The Ising ferromagnet in a field on the bilayer honeycomb lattice, from its Lee–Yang zeros

The infinite bilayer honeycomb lattice has sites A, B, C and D in each cell (r₁,r₂). The bonds are A–B, A–C, A–C(−1,0), A–C(0,−1), B–D, B–D(−1,0), B–D(0,−1), C–D and their translates, where a bare letter means cell 0. Relative to all spins up, each bond of unlike spins has weight u = e^(−2βJ) = 1/2, and each down spin z = e^(−2βh) = 1/2. Bound p = lim (ln Z)/N per site.

Bounds are rounded outwards (lower ones down, upper ones up), and the table's gaps come from the printed numbers.

By Lee and Yang all zeros lie at z = e^(iθ), so p is the mean of g(x) = ½ ln(1/4 + (1/2)x) over x = 2 − 2cos θ in [0, 4], and g's derivatives alternate in sign. The cluster expansion p = Σ bₖzᵏ gives cₖ = ⟨cos kθ⟩ = −k bₖ, and then ⟨x⟩ = 2 − 2c₁, ⟨x²⟩ = 6 − 8c₁ + 2c₂, and so on.

A cell has four sites of coordination 4, eight bonds, no triangles and three four-rings. Expanding the density of down spins on Weitz's tree of self-avoiding walks gives:
b₁ = u⁴, so c₁ = −1/16
b₂ = 2u⁶ − (5/2)u⁸, so c₂ = −11/256
b₃ = 6u⁸ − 16u¹⁰ + (31/3)u¹², so c₃ = −127/4096
b₄ = (3/4)u⁸ + 19u¹⁰ − (173/2)u¹² + 119u¹⁴ − (105/2)u¹⁶, so c₄ ≈ −0.02731
b₅ = 6u¹⁰ + 55u¹² − 428u¹⁴ + 958u¹⁶ − 890u¹⁸ + (1496/5)u²⁰, so c₅ ≈ −0.02336
b₆ = (3/2)u¹⁰ + (61/2)u¹² + (243/2)u¹⁴ − (3915/2)u¹⁶ + (39067/6)u¹⁸ − (19245/2)u²⁰ + (13501/2)u²² − (5506/3)u²⁴, so c₆ ≈ −0.02172
The next cₖ are about −0.0195, −0.0183, −0.0171, −0.0165, −0.0159.

For k = 0, 1, …, the moments mₖ = ⟨xᵏ⟩ begin 1, 17/8, 821/128, 43871/2048, 1229377/16384, 8854847/32768. The means of (4 − x)xᵏ begin 15/8, 267/128, 8673/2048, 174495/16384, 980169/32768. These means, and the rules and series below, use the unrounded cₖ.

A Gauss, Radau or Lobatto rule replaces the spectrum by a few weighted nodes with the same moments up to order K, fixing none, one or both ends of x's range as nodes. The others are the roots of a polynomial that is orthogonal under the weight which vanishes at those ends. The rule integrates a Hermite interpolant of g, whose remainder has one sign, so rules with a node at 0 give lower bounds and the others upper bounds.
K = 1: Lobatto gives (15/32) g(0) + (17/32) g(4) ≈ −0.325 + 0.215, so p ≥ −0.110.
   Gauss gives g(17/8), so p ≤ 0.136.
K = 2: Radau gives (243/821) g(0) + (578/821) g(821/272) ≈ −0.2052 + 0.1988, so p ≥ −0.007.
   Radau gives (50/77) g(89/80) + (27/77) g(4) ≈ −0.0699 + 0.1422, so p ≤ 0.073.
K = 3: Lobatto gives 0.2119 g(0) + 0.5216 g(2.030) + 0.2665 g(4) ≈ −0.147 + 0.061 + 0.108, so p ≥ 0.022.
   Gauss, from the roots of 192x² − 788x + 443, gives 0.4736 g(0.6723) + 0.5264 g(3.432) ≈ −0.126 + 0.178, so p ≤ 0.052.
K = 4: Radau, from the roots of 226816x² − 1141872x + 1160153, gives 0.16247 g(0) + 0.41117 g(1.412) + 0.42636 g(3.622) ≈ −0.113 − 0.009 + 0.154, so p ≥ 0.032.
   Radau, from the roots of 61952x² − 192208x + 73907, gives 0.36924 g(0.4497) + 0.41872 g(2.653) + 0.21204 g(4) ≈ −0.137 + 0.095 + 0.086, so p ≤ 0.044.
K = 5: Lobatto, from the roots of 4730048x² − 19102744x + 14631761, gives 0.13017 g(0) + 0.33779 g(1.0272) + 0.354174 g(3.01136) + 0.17787 g(4) ≈ −0.09023 − 0.04555 + 0.09967 + 0.07212, so p ≥ 0.0360.
   Gauss, from the roots of 4765696x³ − 29072640x² + 45227280x − 11722057, gives 0.3004 g(0.3225) + 0.3456 g(2.041) + 0.3540 g(3.737) ≈ −0.1335 + 0.0414 + 0.1329, so p ≤ 0.0408.

Gaps are relative to the last row's midpoint, p ≈ 0.0386, and K = 9 is skipped.
K | p ≥ | p ≤ | gap/p
6 | 0.0374 | 0.0396 | 5.7%
7 | 0.03810 | 0.03899 | 2.3%
8 | 0.03837 | 0.03876 | 1.0%
10 | 0.038537 | 0.038617 | 0.21%
11 | 0.038560 | 0.038597 | 0.096%
These rules and 11 exact moments took 1 s. Up to K = 2 the lower rules don't beat the trivial p ≥ 0. The cluster expansion begins 1/32 + 11/2048 + 127/98304 + 895/2097152 ≈ 0.03834. Over a range of z, until the bounds grow wide, K = 8 gives:
z | p ≥ | p ≤
1/10 | 0.006475 | 0.006476
1/4 | 0.017161 | 0.017162
1/2 | 0.03837 | 0.03876
3/4 | 0.060 | 0.074

The magnetization is M = ⟨(3/4)/(1/4 + (1/2)x)⟩. That function's derivatives have the opposite signs, so the K = 11 rules swap sides and give 0.90174 ≤ M ≤ 0.90260. Using only |cₖ| ≤ 1 beyond order 11 would leave a gap of 7.6×10⁻⁵ in p, 2.1 times the one in the row K = 11.